Anharmonic zero-point energy of ClSN

In dimensionless normal coordinates q ∈ ℝ³, without rotational and Coriolis terms, model ClSN by H = Σωᵢ(pᵢ² + qᵢ²)/2 + V₃ + V₄ + 0.15Σqᵢ⁶, with pᵢ = −i∂ᵢ. In cm⁻¹, ω₁ = 1379 (N–S stretch), ω₂ = 414 (S–Cl stretch) and ω₃ = 271 (bend), and

V₃ = −75q₁³ + 32q₁q₂² − 74q₁q₂q₃ + 39q₁q₃² − 15q₂³ − 14q₂²q₃ − 4.9q₂q₃² − 7.9q₃³,
V₄ = 4.9q₁⁴ − 7q₁²q₂² + 16q₁²q₂q₃ − 9q₁²q₃² + 0.97q₂⁴ + 3.7q₂²q₃² + 0.83q₃⁴.

These are the leading terms, rounded, of a fit to B3LYP/def2-TZVPP gradients, and the sextic wall is added by hand. Bound the lowest eigenvalue E. All claims are about this model, not about experiment.

Bounds, including any figure marked "at least", are rounded outwards (lower ones down, upper ones up), and the threshold for t is rounded up. Widths and percentages come from the printed numbers.

The wall is needed. Without it, the potential along q = t(1, 1, 0) is 896.5t² − 58t³ − 1.13t⁴, negative beyond t = 12.5, so a wave packet moved out there has arbitrarily low energy.

The harmonic ground state has energy 1032, plus ¾(4.9 + 0.97 + 0.83) + ¼(−7 − 9 + 3.7) = 1.95 from V₄ and 0.84375 from the wall. So E ≤ 1034.79375. At second order, V₃'s mean slopes lower this by 77²/2758 + 24.95²/828 + 18.85²/542 = 3.557, and its three-quantum states by 1.910 (1.020 from q₁³). The result, 1029.327, is no bound.

For polynomials Wᵢ(q), ‖(∂ᵢ + Wᵢ)ψ‖² ≥ 0 says that pᵢ² ≥ ∂ᵢWᵢ − Wᵢ². So E ≥ L if the potential plus Σωᵢ(∂ᵢWᵢ − Wᵢ²)/2 − L is a sum of squares. A semidefinite program finds W and a Gram matrix of size 20, which are then made exact and checked. The slack is the distance from L to the best upper bound, 1029.428, relative to the 5.37 by which the harmonic state lies above that.

terms in Wᵢ | coefficients | L | slack | time
linear | 12 | 691.6 | 6290% | 100 ms
linear, and qᵢ², qᵢ³ | 18 | 936.2 | 1740% | 100 ms
any quadratic (without qᵢ³) | 30 | 914.9 | 2130% | 100 ms
cubic in qᵢ and one other mode | 48 | 1004.0 | 474% | 100 ms
any cubic | 60 | 1028.91 | 9.6% | 200 ms

Ritz's method gives E ≤ 1031.29 with up to 2 quanta (10 states), 1029.435 with up to 4 quanta (35 states) and 1029.428 with up to 6 quanta (84 states). Up to 14 quanta change none of these digits.

The last certificate's largest terms are

W₁ ≈ 0.999q₁ − 0.054q₁² − 0.045 − 0.033q₂q₃ + 0.02q₃²
W₂ ≈ q₂ − 0.041q₁q₃ − 0.036 − 0.035q₂² + 0.03q₁q₂
W₃ ≈ 0.999q₃ − 0.044 + 0.044q₁q₃ − 0.039q₁q₂ − 0.028q₃²

To first order, −75q₁³ calls for 3·(−75)/4137 = −0.054 as the coefficient of q₁² in W₁; the optimum has −0.054. The dual program is a relaxation: it minimizes the energy over moments of q that obey just these inequalities. The next table gives the fall in L when one Wᵢ alone is kept linear, and uncertified moments for linear W / cubic W / the best Ritz state.

mode | loss | ⟨q⟩ | ⟨q²⟩ | ⟨q⁴⟩
1 (1379) | 170 | −0.069 / 0.056 / 0.055 | 0.712 / 0.509 / 0.508 | 18.07 / 0.77 / 0.78
2 (414) | 13 | 0.023 / 0.059 / 0.058 | 1.086 / 0.507 / 0.505 | 25.88 / 0.78 / 0.77
3 (271) | 5.6 | 0.026 / 0.068 / 0.067 | 1.205 / 0.507 / 0.505 | 32.46 / 0.79 / 0.77

Of the first row's slack, the second row (one-mode terms) removes 72%, and the fourth (those and pairs of modes) 92%. For this model of ClSN, 1028.91 ≤ E ≤ 1029.428, a width of 0.050% of E. The harmonic value 1032 is too high by at least 2.5, and the second-order one is not excluded. With the wall raised from 0.15, the same methods give [1030.0, 1031.2] (width 1.2) at 0.45 and [1033.6, 1036.9] (width 3.3) at 1.5.

Gaps and ratios use the printed bounds unless stated. Intermediate decimals and uncertified values are each rounded from full precision. The final lower bound is the row 'any cubic', and needs its whole certificate, not just the terms printed.